O(4) quantum rotors on the anisotropic triangular lattice

Each site of the infinite anisotropic triangular lattice (parallel chains, joined by zigzag bonds) has a unit vector n with 4 components, whose squared angular momentum L² has levels l(l + 2). A site has 2 chain bonds and 4 zigzag bonds.
H = ½ Σ L_i² − 10 Σ_chain n_i·n_j − 5 Σ_zigzag n_i·n_j.
Bound the ground-state energy per site, e.

Bounds are rounded outwards (lower ones down, upper ones up). Gaps come from the printed bounds.

Write the coupling as −20n·γn, where the matrix γ has 1/4 on chain bonds and 1/8 on zigzag bonds. Then −1 ≤ γ ≤ 1, and dropping L² gives e ≥ −20. Next give each bond the share |γ_ij| of its ends' kinetic energy. Its ground state is rotation invariant, and there it is |γ_ij| times the pendulum L² − 40 cos θ, with cos θ = n_i·n_j, which is tridiagonal on the zonal harmonics C_l, since cos θ C_l = ((l + 2)C_(l+1) + l C_(l−1))/(2l + 2). Its off-diagonal entries are negative, so putting any positive numbers in place of the C_l bounds it by the least ratio of a row's value to its C_l. Successive ratios C_l/C_(l−1) = 0.698, 0.553, 0.442, 0.359, 0.302, 0.324, 1, 1, … give at least −27.92. The shares add up to ½ per site, so e ≥ −13.960.

Completing a square gives L_i² ≥ div F_i − F_i² for any tangent field F_i. For a matrix B = b(γ), let F_i be the part of (Bn)_i tangent to the sphere, and s = n_i·(Bn)_i. Then L_i² ≥ 3(B_ii − s) + s² − (Bn)_i², and s² − 3s ≥ −9/4. What is left of H is a quadratic form in unit vectors, which its extreme eigenvalue bounds, so
e ≥ (3/2) tr b − 9/8 − ½ max(b² + 40γ),
with the trace taken per site and the maximum over −1 ≤ γ ≤ 1. Closed walks, with steps u = 1/4 and v = 1/8, give tr γ² = 2u² + 4v² = 3/16, tr γ³ = 12uv² = 3/64, tr γ⁴ = 6u⁴ + 48u²v² + 36v⁴ = 81/1024, tr γ⁵ = 120u³v² + 240uv⁴ = 45/1024 and tr γ⁶ = 20u⁶ + 360u⁴v² + 1260u²v⁴ + 400v⁶ = 195/4096, while tr γ = 0.
b = 4.89 − 4.09γ has tr b = 4.89 and b² + 40γ = 23.9121 − 0.0002γ + 16.7281γ² ≤ 40.641, so e ≥ −14.111.
b = 6.27 − 3.75γ − 2.24γ² has tr b = 5.85 and b² + 40γ = 39.3129 − 7.025γ − 14.0271γ² + 16.8γ³ + 5.0176γ⁴ ≤ 40.079, so e ≥ −12.390.
b = 6.32 − 3.28γ − 1.75γ² − 1.09γ³ has tr b ≈ 5.94078 and b² + 40γ = 39.9424 − 1.4592γ − 11.3616γ² − 2.2976γ³ + 10.2129γ⁴ + 3.815γ⁵ + 1.1881γ⁶ ≤ 40.04, so e ≥ −12.234.
The spherical model's b = √(40 − 40γ) has tr b ≥ 6.1043 by Gauss quadrature, so e ≥ −11.969, which is the spin-wave energy less 9/8.

From above, independent rotors with |ψ|² = exp(κ cos θ) have ⟨cos θ⟩ = m(κ) = I₂(κ)/I₁(κ) and energy (3/8)κm − 20m². At κ = 12, m = 0.87785 and e ≤ −11.462. If |ψ|² is the distribution of the directions of correlated Gaussian vectors, the bound is only −9.920.

The table collects the lower bounds, by the degree of b. Gaps to −11.462 are relative to the best trial state's zero-point energy, −11.462 + 20 = 8.538.
method | e ≥ | gap | seconds
single bonds | −13.960 | 29% | –
degree 1 | −14.111 | 31% | 0.003
degree 2 | −12.390 | 11% | 0.005
degree 3 | −12.234 | 9.0% | 0.007
degree 5 | −12.047 | 6.9% | 0.01
degree 8 | −11.989 | 6.2% | 0.06
square root | −11.969 | 5.9% | 0.1
So −11.969 ≤ e ≤ −11.462. Second-order perturbation theory gives −(100 + 2 × 25)/12 ≈ −12.500, below the proved floor. Spin waves give −20 + 3/2 × 6.104 ≈ −10.84, above a trial state.

With N components, the coupling scaled as N(N − 1), and the better lower bound's gap relative to the size of the upper bound:
N | factor | e ≥ (bonds) | e ≥ (square root) | e ≤ | state | gap
2 | 1/6 | −2.455 | −2.213 | −2.103 | product | 5.2%
3 | 1/2 | −7.099 | −6.184 | −5.910 | product | 4.6%
5 | 5/3 | −23.06 | −19.58 | −18.77 | product | 4.3%
9 | 6 | −81.64 | −68.19 | −65.59 | product | 4.0%
16 | 20 | −269.92 | −223.38 | −215.19 | product | 3.8%
32 | 248/3 | −1109.60 | −913.19 | −894.23 | Gaussian | 2.1%